A ladder of bounds on the lowest ¹Σ⁺, ³Σ⁺ and ³Π levels of He₂H₃⁵⁺ (line, R = 1.5 bohr)

Two electrons move in the continuum around fixed nuclei: He(1), H(1), H(2), He(2) and H(3) lie on a line in that order, with spacing R, where R = 1.5. In atomic units Ĥ = h₁ + h₂ + 1/r₁₂, with h = −∇²/2 − 2/r_He(1) − 1/r_H(1) − 1/r_H(2) − 2/r_He(2) − 1/r_H(3). Energies omit the nuclear repulsion, 1/1.5 + 3·2/1.5 + 1/3 + 2·2/3 + 1/4.5 + 4/4.5 + 2/6 ≈ 7.778. The point group is C∞v, of whose rotations about the z axis only multiples of 45° are used to sort the states. In each of the sectors ¹Σ⁺ (totally symmetric), ³Σ⁺ and ³Π (transforming like x), the levels are E₀ ≤ E₁ ≤ …, with each multiplet counted once. Enclose E₀.

Bounds are rounded outwards (lower ones and ρ down, upper ones up). Percentage gaps come from the printed numbers.

The simplest bound unites the centres. With the hydrogen-like g_A = −∇²/2 − 7/r_A, h = (2/7)g_He(1) + (1/7)g_H(1) + (1/7)g_H(2) + (2/7)g_He(2) + (1/7)g_H(3), so dropping the repulsion and filling each g's shells gives at least −49 for singlets (1s²) and −30.625 for triplets (1s 2s). The states of h below −1.06 are counted by the eigenvalues above 1 of its Birman–Schwinger kernel. Expanding that in 1925 Sturmians, with a bound on the rest, shows that eigenvalue number 30 is at most 0.994, so there are only 29: 11×σ + 6×π + 2×δ + φ. Gaussian orbitals |i⟩ approximate those, and 4×σ + 3×π more allow for correlation. Bounds on their residuals prove h ≥ Σ eᵢ|i⟩⟨i| − 1.06(1 − P), where P projects on all 39. These are the main ones used below, with their radius about the centre of charge, their mean inverse distance from each kind of centre (which shows where they sit) and their e:

orbital | √⟨r²⟩ | ⟨1/r_He(1)⟩ | ⟨1/r_H(1)⟩ | ⟨1/r_H(2)⟩ | ⟨1/r_He(2)⟩ | ⟨1/r_H(3)⟩ | e
1σ | 1.83 | 0.23 | 0.36 | 0.75 | 1.95 | 0.64 | −4.155
2σ | 2.61 | 1.76 | 0.86 | 0.41 | 0.26 | 0.18 | −3.724
3σ | 1.69 | 0.61 | 0.81 | 1.07 | 0.61 | 0.36 | −3.148
4σ | 2.49 | 0.53 | 0.74 | 0.63 | 0.58 | 0.71 | −2.508
1π | 2.1 | 0.30 | 0.45 | 0.60 | 0.58 | 0.37 | −2.254
2π | 2.7 | 0.48 | 0.52 | 0.42 | 0.42 | 0.31 | −1.978
3π | 3.1 | 0.41 | 0.40 | 0.42 | 0.40 | 0.36 | −1.602

¹Σ⁺ has 15·16/2 (σ⊗σ) + 9·10/2 (π⊗π) + 2·3/2 (δ⊗δ) + 1·2/2 (φ⊗φ) = 169 configurations. ³Σ⁺ has 15·14/2 (σ⊗σ) + 9·8/2 (π⊗π) + 2·1/2 (δ⊗δ) = 142 configurations. ³Π has 15·9 (σ⊗π) + 9·2 (π⊗δ) + 2·1 (δ⊗φ) = 155 configurations. Without repulsion a configuration has its bare energy, the sum of its e. A state with an electron outside P is only known to lie above −4.155 − 1.06 = −5.215, a ceiling on every bound from these orbitals. Bazley's projection restores part of the repulsion: by Cauchy–Schwarz, 1/r₁₂ is at least the operator that is (Q r₁₂ Q)⁻¹ on a set Q of configurations and 0 elsewhere, so that replacement lowers every level.

Alone in Q, a configuration is lifted by 1/⟨r₁₂⟩, which is less than its true ⟨1/r₁₂⟩, while the others stay at their bare energies. The lowest few are:

sector | configuration | bare | ⟨r₁₂⟩ | bare + 1/⟨r₁₂⟩ | ⟨1/r₁₂⟩
¹Σ⁺ | (1σ)² | −4.155 − 4.155 = −8.310 | 1.136 | −7.43 | 1.21
¹Σ⁺ | 1σ 2σ | −4.155 − 3.724 = −7.879 | 4.077 | −7.63 | 0.276
¹Σ⁺ | (2σ)² | −3.724 − 3.724 = −7.448 | 1.301 | −6.68 | 1.09
¹Σ⁺ | 1σ 3σ | −4.155 − 3.148 = −7.303 | 2.267 | −6.86 | 0.652
³Σ⁺ | 1σ 2σ | −4.155 − 3.724 = −7.879 | 4.119 | −7.64 | 0.259
³Σ⁺ | 1σ 3σ | −4.155 − 3.148 = −7.303 | 2.519 | −6.91 | 0.480
³Σ⁺ | 2σ 3σ | −3.724 − 3.148 = −6.872 | 2.814 | −6.52 | 0.421
³Σ⁺ | 1σ 4σ | −4.155 − 2.508 = −6.663 | 2.538 | −6.27 | 0.498
³Π | 1σ 1π | −4.155 − 2.254 = −6.409 | 2.342 | −5.98 | 0.515
³Π | 1σ 2π | −4.155 − 1.978 = −6.133 | 3.296 | −5.83 | 0.383
³Π | 2σ 1π | −3.724 − 2.254 = −5.978 | 3.558 | −5.70 | 0.326
³Π | 1σ 3π | −4.155 − 1.602 = −5.757 | 3.317 | −5.46 | 0.385

With Q made of all configurations of the lowest orbitals (35 s in all), each sector's first two levels are bounded as follows:

orbitals | size of Q in ¹Σ⁺ | E₀ ≥ | E₁ ≥ | size of Q in ³Σ⁺ | E₀ ≥ | E₁ ≥ | size of Q in ³Π | E₀ ≥ | E₁ ≥
1 | 1 | −7.879 | −7.448 | 0 | −7.879 | −7.303 | 0 | −6.409 | −6.133
2 | 3 | −7.640 | −7.413 | 1 | −7.637 | −7.303 | 0 | −6.409 | −6.133
3 | 6 | −7.635 | −7.404 | 3 | −7.630 | −6.890 | 0 | −6.409 | −6.133
4 | 10 | −7.634 | −7.395 | 6 | −7.629 | −6.874 | 0 | −6.409 | −6.133
7 | 16 | −7.633 | −7.370 | 10 | −7.628 | −6.867 | 5 | −6.133 | −5.979
11 | 31 | −7.632 | −7.363 | 22 | −7.628 | −6.866 | 14 | −5.994 | −5.767
18 | 47 | −7.632 | −7.361 | 34 | −7.628 | −6.865 | 36 | −5.987 | −5.759
29 | 91 | −7.632 | −7.351 | 71 | −7.628 | −6.862 | 80 | −5.986 | −5.752
33 | 123 | −7.632 | −7.347 | 100 | −7.628 | −6.860 | 107 | −5.985 | −5.751
39 | 169 | −7.631 | −7.314 | 142 | −7.627 | −6.859 | 155 | −5.981 | −5.743

For a normalized ψ of K symmetrized correlated Gaussians, λ = ⟨Ĥ⟩ is an upper bound and r = (Ĥ − λ)ψ is the residual. If λ < ρ ≤ E₁, then (Ĥ − E₀)(Ĥ − ρ) ≥ 0, which gives Temple's E₀ ≥ λ − ‖r‖²/(ρ − λ). Even with half its kinetic energy, h is certified to stay above −7.7. So with T the electrons' kinetic energy and any s > 0, Ĥ + c ≥ (T + s)/2 for c = 15.4 + s/2. Dividing the product by Ĥ + c discounts the residual's short wavelengths, and gives the weighted bound E₀ ≥ λ − μ(ρ + c)/(ρ − λ) for a certified μ ≥ 2⟨r|(T + s)⁻¹|r⟩. Both norms are rounded up far enough to cover the rounding of λ.

¹Σ⁺ has ρ = −7.314, s = 5 and c = 17.9:

K | λ | ‖r‖² | μ | Temple's bound | weighted bound | seconds
4 | −7.462 | 7.87 | 0.179 | −60.7 | −20.266 | 0.1
8 | −7.551 | 6.19 | 0.0741 | −33.7 | −10.861 | 0.3
16 | −7.587 | 3.61 | 0.0247 | −20.9 | −8.545 | 0.7
32 | −7.599 | 1.99 | 0.00796 | −14.59 | −7.895 | 1.7
64 | −7.6029 | 0.958 | 0.00146 | −10.92 | −7.6564 | 4.2
128 | −7.60352 | 0.449 | 0.000201 | −9.16 | −7.61087 | 12
256 | −7.603605 | 0.199 | 1.88×10⁻⁵ | −8.291 | −7.604293 | 47

In the last row ρ − λ = 0.289605, so the weighted bound subtracts 1.88×10⁻⁵·10.586/0.289605 ≤ 0.000688.

³Σ⁺ has ρ = −6.859, s = 5 and c = 17.9:

K | λ | ‖r‖² | μ | Temple's bound | weighted bound | seconds
4 | −7.462 | 7.87 | 0.178 | −20.6 | −10.722 | 0.2
8 | −7.551 | 6.18 | 0.0738 | −16.49 | −8.729 | 0.3
16 | −7.585 | 4.12 | 0.0276 | −13.26 | −8.005 | 0.8
32 | −7.5975 | 1.89 | 0.00542 | −10.16 | −7.6786 | 1.6
64 | −7.5999 | 0.882 | 0.000962 | −8.80 | −7.6143 | 4.1
128 | −7.60030 | 0.389 | 0.000113 | −8.126 | −7.60199 | 14
256 | −7.600343 | 0.157 | 1.03×10⁻⁵ | −7.813 | −7.600497 | 50

In the last row ρ − λ = 0.741343, so the weighted bound subtracts 1.03×10⁻⁵·11.041/0.741343 ≤ 0.000154.

³Π has ρ = −5.743, s = 5 and c = 17.9 (its Gaussians also reach ³Φ, which Bazley's bound puts above −5.215):

K | λ | ‖r‖² | μ | Temple's bound | weighted bound | seconds
4 | −5.863 | 3.31 | 0.0762 | −33.5 | −13.583 | 0.2
8 | −5.922 | 3.16 | 0.0530 | −23.6 | −9.522 | 0.6
16 | −5.949 | 1.79 | 0.0163 | −14.64 | −6.911 | 1.3
32 | −5.958 | 1.05 | 0.00488 | −10.85 | −6.234 | 2.9
64 | −5.9606 | 0.465 | 0.00117 | −8.10 | −6.0260 | 7.6
128 | −5.9611 | 0.235 | 0.000239 | −7.04 | −5.9745 | 23
256 | −5.96127 | 0.109 | 5.34×10⁻⁵ | −6.461 | −5.96425 | 84

In the last row ρ − λ = 0.21827, so the weighted bound subtracts 5.34×10⁻⁵·12.157/0.21827 ≤ 0.00298.

Here are the lower bounds together. In brackets is each one's gap to the best upper bound, relative to the ionization energy (the ion's ground energy, from a separate trial function, less this level's upper bound: −4.140 + 7.603 = 3.463 for ¹Σ⁺, −4.140 + 7.600 = 3.460 for ³Σ⁺, −4.140 + 5.961 = 1.821 for ³Π).

method | ¹Σ⁺ | ³Σ⁺ | ³Π
united centres | −49 (1195%) | −30.625 (665%) | −30.625 (1354%)
bare | −8.310 (20%) | −7.879 (8.1%) | −6.409 (25%)
Bazley, one configuration | −7.879 (8.0%) | −7.637 (1.1%) | −6.133 (9.4%)
Bazley, 39 orbitals | −7.631 (0.79%) | −7.627 (0.77%) | −5.981 (1.1%)
Temple | −8.291 (20%) | −7.813 (6.1%) | −6.461 (27%)
weighted | −7.604293 (0.020%) | −7.600497 (0.0045%) | −5.96425 (0.16%)
E₀ ∈ | [−7.604293, −7.603605] | [−7.600497, −7.600343] | [−5.96425, −5.96127]

³Σ⁺ − ¹Σ⁺ is in [0.003108, 0.003950], and the first row whose bound on ³Σ⁺ proves that order is "weighted". ³Π − ¹Σ⁺ is in [1.639355, 1.643023], and the first row whose bound on ³Π proves that order is "bare". Adding at least 7.777 for the centres puts ¹Σ⁺ above 0.172, at least 4.172 above separated ground-state He⁺ + He⁺ + H⁺ + H⁺ + H⁺ (−2 − 2 = −4). Adding at least 7.777 for the centres puts ³Σ⁺ above 0.176, at least 4.176 above separated ground-state He⁺ + He⁺ + H⁺ + H⁺ + H⁺. The lowest triplet is ³Σ⁺, as the same methods give ³Π ≥ −5.96425, ³Δ ≥ −5.365 and at least −5.215 in every other sector. The last trial functions have these means, which are not bounds (Σ runs over the electrons, and equivalent centres are averaged):

state | kinetic energy | r₁₂ | 1/r₁₂ | Σ1/r_He(1) | Σ1/r_H(1) | Σ1/r_H(2) | Σ1/r_He(2) | Σ1/r_H(3)
¹Σ⁺ | 3.782 | 4.20 | 0.255 | 2.032 | 1.185 | 1.125 | 2.215 | 0.836
³Σ⁺ | 3.820 | 4.24 | 0.248 | 2.059 | 1.180 | 1.111 | 2.212 | 0.834
³Π | 2.730 | 3.29 | 0.355 | 0.685 | 0.916 | 1.234 | 2.310 | 0.906